Band bottom of a tetragonal array of antidots with space group P4/nmm

A particle in the infinite continuum has H = −∇²/(4π²) + V. The cell is spanned by perpendicular vectors of lengths 1, 1 and 1.5. With centres in fractional coordinates, V = 3 in balls of radius 0.27 centred at (1/4, 1/4, 0.8) and (3/4, 3/4, 0.2); and V = 0 elsewhere. Bound its least energy E₀.

Bounds are rounded outwards (lower ones down, upper ones up), and each term in a sum's upper bound is rounded up. Percentage widths come from the printed numbers.

The balls fill f = 2×(4π/3)×0.27³/1.5 ≈ 0.10993 of the cell. So ⟨V⟩ ≈ 0.32979, its variance is σ² ≈ 0.8806, and 0 ≤ E₀ ≤ 0.330. Wave vectors are listed in the reciprocal basis, so exp(2πi G·r) is periodic for integers G = (h, j, l), and |G|² = h² + j² + (4/9)l². The ground state is periodic, and every wave but the constant has kinetic energy t = |G|² ≥ 4/9. Temple's bound is ⟨V⟩ − σ²/(4/9 − ⟨V⟩) ≥ −7.36, no better than min V. Capping all those t at 4/9 lowers H to 4/9 + V minus 4/9 times the projector on the constant. So E is a lower bound if 4/9 + V − E is positive, with harmonic mean at least 4/9. At E = 0.043 that mean is 1/(0.10993/(4/9 + 2.957) + 0.89007/(4/9 − 0.043)) ≈ 0.4445.

The Fourier coefficients are V(G) = V f F S, where F = 3(sin x − x cos x)/x³ at x = 2π|G| × radius, and S is the mean of exp(−2πi G·r) over the centres. Let w sum |V(G)|² over a set of equivalent G, so that by Parseval the w total σ². Among the first shells, it vanishes for (1, 0, 0). Off the constant, H ≥ t, so by the Schur complement any E below 4/9 with Σ w/(t − E) ≤ ⟨V⟩ − E is a lower bound. Try E = −0.094, with F and w calculated from unrounded values:

G | count | t | x | F | S | w | w/(t + 0.094) ≤
(0, 0, 1) | 2 | 4/9 | 1.13 | 0.878 | 0.309 | 0.0160 | 0.0298
(1, 0, 1) | 8 | 13/9 | 2.04 | 0.641 | 0.951 | 0.3239 | 0.2106
(0, 0, 2) | 2 | 16/9 | 2.26 | 0.573 | −0.809 | 0.04682 | 0.0251
(1, 1, 0) | 4 | 2 | 2.40 | 0.531 | −1 | 0.1226 | 0.0586
(1, 1, 1) | 8 | 22/9 | 2.65 | 0.452 | −0.309 | 0.0170 | 0.0067
(1, 0, 2) | 8 | 25/9 | 2.83 | 0.398 | 0.588 | 0.04760 | 0.0166
(1, 1, 2) | 8 | 34/9 | 3.30 | 0.260 | 0.809 | 0.0384 | 0.0100

The remaining 0.2683, or 30% of σ², has t ≥ 4 and adds at most 0.0656. The total, 0.4230, is under ⟨V⟩ − E ≥ 0.4237, so E₀ ≥ −0.094, which is worse than 0.043, and even than min V.

Now keep all waves below t = Λ, and write [g] for a function's matrix in them. Schur's bound subtracts ([V²] − [V]²)/(Λ − E) from [V]. Capping the kinetic energy at Λ replaces [V] by [1/(Λ + V − E)]⁻¹ − Λ + E, since a positive g is at least [1/g]⁻¹. Either way, E is a lower bound if t plus that matrix has no eigenvalue below E.

waves | Λ | Ritz (upper) | Schur | capped | width/(⟨V⟩ − E₀) | time
1 | 4/9 | 0.33 | −0.56 | 0.04 | 157% | 2 ms
17 | 2 | 0.167 | 0.057 | 0.119 | 26% | 3 ms
45 | 4 | 0.150 | 0.124 | 0.132 | 9.8% | 4 ms
145 | 76/9 | 0.1484 | 0.1379 | 0.1400 | 4.6% | 21 ms
375 | 16 | 0.1459 | 0.1426 | 0.1430 | 1.6% | 0.2 s
1009 | 265/9 | 0.1455 | 0.1441 | 0.1441 | 0.76% | 2.2 s

So 0.1441 ≤ E₀ ≤ 0.1455. The table's percentages take ⟨V⟩ − E₀ as 0.18429. From 145 waves on, the width falls about as Λ^−1.4. The Ritz state has kinetic energy 0.081, and 2.2% of its weight in the balls, which fill 11%.

Second-order perturbation theory has Σw/t ≈ 0.0360 + 0.2242 + 0.0263 + 0.0613 + 0.0070 + 0.0171 + 0.0102, plus at most 0.0671. Its energy, in [−0.120, −0.052], is provably too low.

At other strengths:

V scaled by | ⟨V⟩ | capped, one wave | E₀ from 375 waves
−1 | −0.330 | −2.612 | [−1.271, −1.249]
0.25 | 0.082 | 0.031 | [0.0624, 0.0629]
1 | 0.330 | 0.043 | [0.1430, 0.1459]
4 | 1.319 | 0.047 | [0.214, 0.229]